Bound states of a waveguide link with two leads

· · · · ← A ·
· · · · · B ·
· · · · · C ·
· · · · D E F
· G · H I J ·
K L M N O · ·
↓ · · P · · ·

The lettered columns are 1, 1, 1, 2, 1, 2 and 1 wide, and the rows, from the top, 2, 2, 2, 2, 2, 1 and 2 high. Each arrow continues its row or column to infinity. With hard walls, bound the eigenvalues λₙ of −∇² below the continuum.

Bounds are rounded outwards (lower ones down, upper ones up). Gaps and binding energies come from the printed numbers.

The leads are 1 and 2 wide, so the continuum's edge is π²/4 = 2.467401. Hersch's method gives each shared border its own number p, and adds p∫ψ² over that border to the energy on one side and −p∫ψ² on the other, which changes nothing in total. Each piece then separates into intervals with these Robin coefficients at their ends (∞ at walls), and λ₁ is at least the lowest piece's level. The table gives each interval's two coefficients and its ground state, with rounded constants and coordinates measured within the piece, and adds up the exact levels, each rounded down.

piece | x ends: ground state | y ends: ground state | level ≥
A | (1.18, ∞): sin(1.18(2−x)) | (−0.7, ∞): sinh(0.570(2−y)) | 1.388 − 0.326 = 1.062
B | (∞, ∞): sin(πx/2) | (−1.1, 0.7): cosh(1.11(2−y) + 0.75) | 2.467 − 1.224 = 1.243
C | (∞, ∞): sin(πx/2) | (−1.1, 1.1): exp(−1.1y) | 2.467 − 1.210 = 1.257
D | (∞, −0.6): sin(1.05x) | (−0.5, ∞): (2−y) | 1.108
E | (0.6, 1.4): sin(0.831(2−x) + 0.54) | (0.1, 1.1): sin(0.612(2−y) + 0.51) | 0.689 + 0.374 = 1.063
F | (−1.4, ∞): sinh(1.14(1−x)) | (∞, ∞): sin(πy/2) | −1.301 + 2.467 = 1.166
G | (∞, ∞): sin(πx) | (−2.9, ∞): sinh(2.90(2−y)) | 9.869 − 8.410 = 1.459
H | (∞, −0.4): sin(0.380x) | (0.3, ∞): sin(0.940(2−y)) | 0.144 + 0.883 = 1.027
I | (0.4, 0.1): cos(0.679x − 0.53) | (1.1, 0.5): cos(0.769y − 0.96) | 0.460 + 0.590 = 1.050
J | (−0.1, ∞): sin(0.716(2−x)) | (∞, −0.1): sin(0.716y) | 0.512 + 0.512 = 1.024
K | (∞, −2.2): sinh(2.14x) | (2.97, ∞): sin(2.45(1−y)) | −4.580 + 6.010 = 1.430
L | (2.2, −2.2): exp(2.2x) | (∞, 2.9): sin(2.44y) | −4.840 + 5.962 = 1.122
M | (2.2, −2.9): cosh(2.90x + 0.99) | (∞, ∞): sin(πy) | −8.424 + 9.869 = 1.445
N | (2.9, 0.4): sin(0.859x + 0.29) | (1.2, −0.3): sin(0.642y + 0.49) | 0.738 + 0.412 = 1.150
O | (−0.4, ∞): sin(1.26(1−x)) | (∞, −1.1): sinh(0.553y) | 1.598 − 0.307 = 1.291
P | (∞, ∞): sin(πx/2) | (∞, −1.2): sinh(1.18y) | 2.467 − 1.390 = 1.077

The lead at K, with p = −2.97, has π² − 2.97² ≥ 1.048 and the lead at A, with p = −1.18, has π²/4 − 1.18² ≥ 1.075. So λ₁ ≥ 1.024.

Cutting off a lead 1.5 widths down with a Robin wall of coefficient κ leaves a tail that costs at least its threshold minus κ². So λₙ is at least the smaller of that and the cut region's n-th level, which finite elements bound by Lehmann–Goerisch. The same functions, with tails that decay at the rate κ, give upper bounds. Binding is the edge minus the upper bound.

n | widest lead's κ | lower | upper | binding/edge | gap/binding
1 | 1.102 | 1.25129 | 1.25133 | 49.3% | 0.0033%
2 | 0.8511 | 1.74268 | 1.74272 | 29.4% | 0.0055%
3 | 0.4172 | 2.29316 | 2.29326 | 7.06% | 0.057%

Neumann cuts at the arrows' tails (Robin ones in narrower leads) leave level 4 at or above 2.503, so exactly three levels lie below the edge. The maps give the trial probabilities in percent (uncertified), with the sign of ψ, or ± where both signs matter.

n = 1, with under 1% in the leads:
 ·  ·  ·  ·  · <1  ·
 ·  ·  ·  ·  · <1  ·
 ·  ·  ·  ·  ·  2  ·
 ·  ·  ·  ·  7 36  1
 · <1  ·  9 17 24  ·
<1 <1 <1  3  1  ·  ·
 ·  ·  · <1  ·  ·  ·

n = 2, with under 1% in the leads:
  ·   ·   ·   ·   ·  <1   ·
  ·   ·   ·   ·   ·  <1   ·
  ·   ·   ·   ·   ·  −3   ·
  ·   ·   ·   ·  −2 −23  −1
  ·  <1   · +32 +11  ±2   ·
 <1  <1  <1 +19  +3   ·   ·
  ·   ·   ·  +4   ·   ·   ·

n = 3, with 27% in the leads:
  ·   ·   ·   ·   · +45   ·
  ·   ·   ·   ·   · +22   ·
  ·   ·   ·   ·   ·  +4   ·
  ·   ·   ·   ·  <1  ±1  <1
  ·  <1   ·  <1  <1  −1   ·
 <1  <1  <1  <1  <1   ·   ·
  ·   ·   ·  <1   ·   ·   ·